A donor in a prolate valley and a parabolic well

The masses along x, y and z are 1, 1 and 5. In effective atomic units H = ½p_x² + ½p_y² + 0.1p_z² + 0.025z² − 1/r. Enclose E, the second level with L_z = m = 1 and even parity under z → −z, in the 3D continuum.

Bounds are rounded outwards (lower ones down, upper ones up). Gaps and percentages come from the printed numbers.

Without the attraction the spectrum starts at E₀ = 0.05, the zero-point energy of the well.

Lowering every inverse mass to 0.2 and dropping the harmonic term leaves a Coulomb level with n = 3, so E ≥ −1/(2·0.2·3²) ≥ −0.27778.

To prove E ≥ ε, show that H − ε has at most one negative eigenvalue. For a share t of the kinetic energy, write H − ε = [t(p² + λ²)/2 − 1/r] + W. The bracket is diagonal in the Sturmians, which are Coulomb functions with the common exponent λ and ⟨1/r⟩ = 1. Its entries are tλn − 1, with n = radial nodes + ℓ + 1, so only the first few are negative. W is a sum of squares ‖Xψ‖². Projecting each Xψ on a few Sturmians can only lower it, and leaves a finite matrix (Bazley–Fox).

Take t = 0.2, λ = 0.92 and ε = −0.08465, so that W = 0.4(p_x² + p_y²) + 0.025z² + 0.00001. Drop the last term, which is positive. Let c₁ to c₈ be ψ's coefficients on (nℓ) = 2p, 3p, 4p, 4f, 5p, 5f, 6p, 6f. The bracket is nonnegative on all others, and on these it gives
  −0.632c₁² − 0.448c₂² − 0.264c₃² − 0.264c₄² − 0.08c₅² − 0.08c₆² + 0.104c₇² + 0.104c₈².
Projected on n ≤ 4, the term in p_x² + p_y² adds
  0.5724(c₁ + (3/7)c₂ − (2√10/35)c₃ + 0.3794c₄ − (3√5/70)c₅ + (6√30/245)c₆)²
  + 0.6309(c₂ + (√10/10)c₃ − (√15/210)c₄ − (√5/10)c₅ + (2√30/35)c₆)²
  + 0.4416(c₃ − (√6/42)c₄ + (√2/2)c₅ − (2√3/21)c₆)²
  + 0.2103(c₄ + (√2/4)c₆)²
  + 0.1840(c₅)²
  + 0.1840(c₆)².
The term in z² adds
  0.09632(c₁ − (3/2)c₂ + (3√10/10)c₃ + (8√15/15)c₄ − (√5/10)c₅ − (2√30/15)c₆)²
  + 0.1686(c₂ − (3√10/5)c₃ − 1.180c₄ + (3√5/5)c₅ + 2.295c₆ − (2√35/35)c₇ − (8√15/35)c₈)².
The sum has the diagonal 0.0367, 0.673, 0.953, 0.676, 0.670, 1.15, 0.123, 0.236. Eliminating c₈ down to c₁ gives the pivots 0.236, 0.112, 0.627, 0.465, 0.410, 0.215, −0.377, 0.085. With only one negative pivot, E ≥ −0.08465.

Now every square is projected on n ≤ N + 1 and ℓ ≤ max ℓ + 1. The upper bound is Rayleigh–Ritz's on n ≤ N, with its own λ, and both are checked in interval arithmetic.
N | max ℓ | functions | λ | t | lower | upper | gap/binding | seconds, given λ
3 | 2 | 2 | 1 | 0.17 | −0.078 | 0.20 | 3.8 | 0.06
4 | 3 | 4 | 1.1 | 0.131 | −0.067 | 0.10 | 2.3 | 0.1
6 | 5 | 9 | 1.1 | 0.11 | −0.048 | 0.028 | 1.0 | 0.08
8 | 7 | 16 | 1.1 | 0.1 | −0.038 | 0.006 | 0.60 | 0.09
11 | 10 | 30 | 1.1 | 0.093 | −0.0298 | −0.008 | 0.30 | 0.06
15 | 14 | 56 | 1.1 | 0.088 | −0.0253 | −0.0181 | 0.099 | 0.09
21 | 18 | 108 | 1.5 | 0.053 | −0.02353 | −0.0214 | 0.029 | 0.1
29 | 22 | 198 | 2 | 0.032 | −0.02320 | −0.02255 | 0.0089 | 0.2
41 | 28 | 378 | 2.5 | 0.021 | −0.023107 | −0.02299 | 0.0016 | 0.4
56 | 36 | 684 | 3 | 0.015 | −0.023095 | −0.023083 | 1.6e-4 | 1
The binding energy obeys 0.073083 ≤ E₀ − E ≤ 0.073095, and relative gaps use its lower end. The earlier lower bounds fall short of the best upper one by 349% (heaviest mass) and 84% (the worked projection).

At N = 29 and ε = −0.02320, W = 0.484(p_x² + p_y²) + 0.084|p_z − ½iz|² + 0.004z² + 0.0012. Without the term in p_x² + p_y², the bound is −1.2; without |p_z − ½iz|², the bound is −0.069; without z², the bound is −0.0272.

Keeping only the lowest angular momenta, at N = 29 and the same λ, with t searched afresh:
max ℓ | its weight in ψ at N = 56 (uncertified) | lower | upper
1 | 0.4262 | −0.14 | 0.17
3 | 0.2359 | −0.092 | 0.061
5 | 0.1485 | −0.063 | 0.022
7 | 0.0874 | −0.045 | 0.002
9 | 0.0485 | −0.0311 | −0.008

The best Ritz function's moments (uncertified) are ⟨1/r⟩ ≈ 0.142, ⟨x² + y²⟩ ≈ 111, ⟨z²⟩ ≈ 0.961, ⟨p_x² + p_y²⟩ ≈ 0.135 and ⟨p_z²⟩ ≈ 0.276.

Other levels, bounded the same way:
sector | level | lower | upper | level − E ≥ | ≤
m = 0, even in z | 1 | −0.787024 | −0.787009 | −0.763941 | −0.763914
m = 2, even in z | 1 | −0.027039 | −0.027015 | −0.003956 | −0.003920
m = 1, even in z | 1 | −0.137428 | −0.137423 | −0.114345 | −0.114328

Varying the coefficient of z²:
coefficient of z² | E₀ | binding at least | at most
0.004 | 0.02 | 0.073108 | 0.073109
0.016 | 0.04 | 0.072675 | 0.072712
0.025 | 0.05 | 0.073083 | 0.073095
0.064 | 0.08 | 0.07341 | 0.07427
So the binding energy isn't monotonic in it.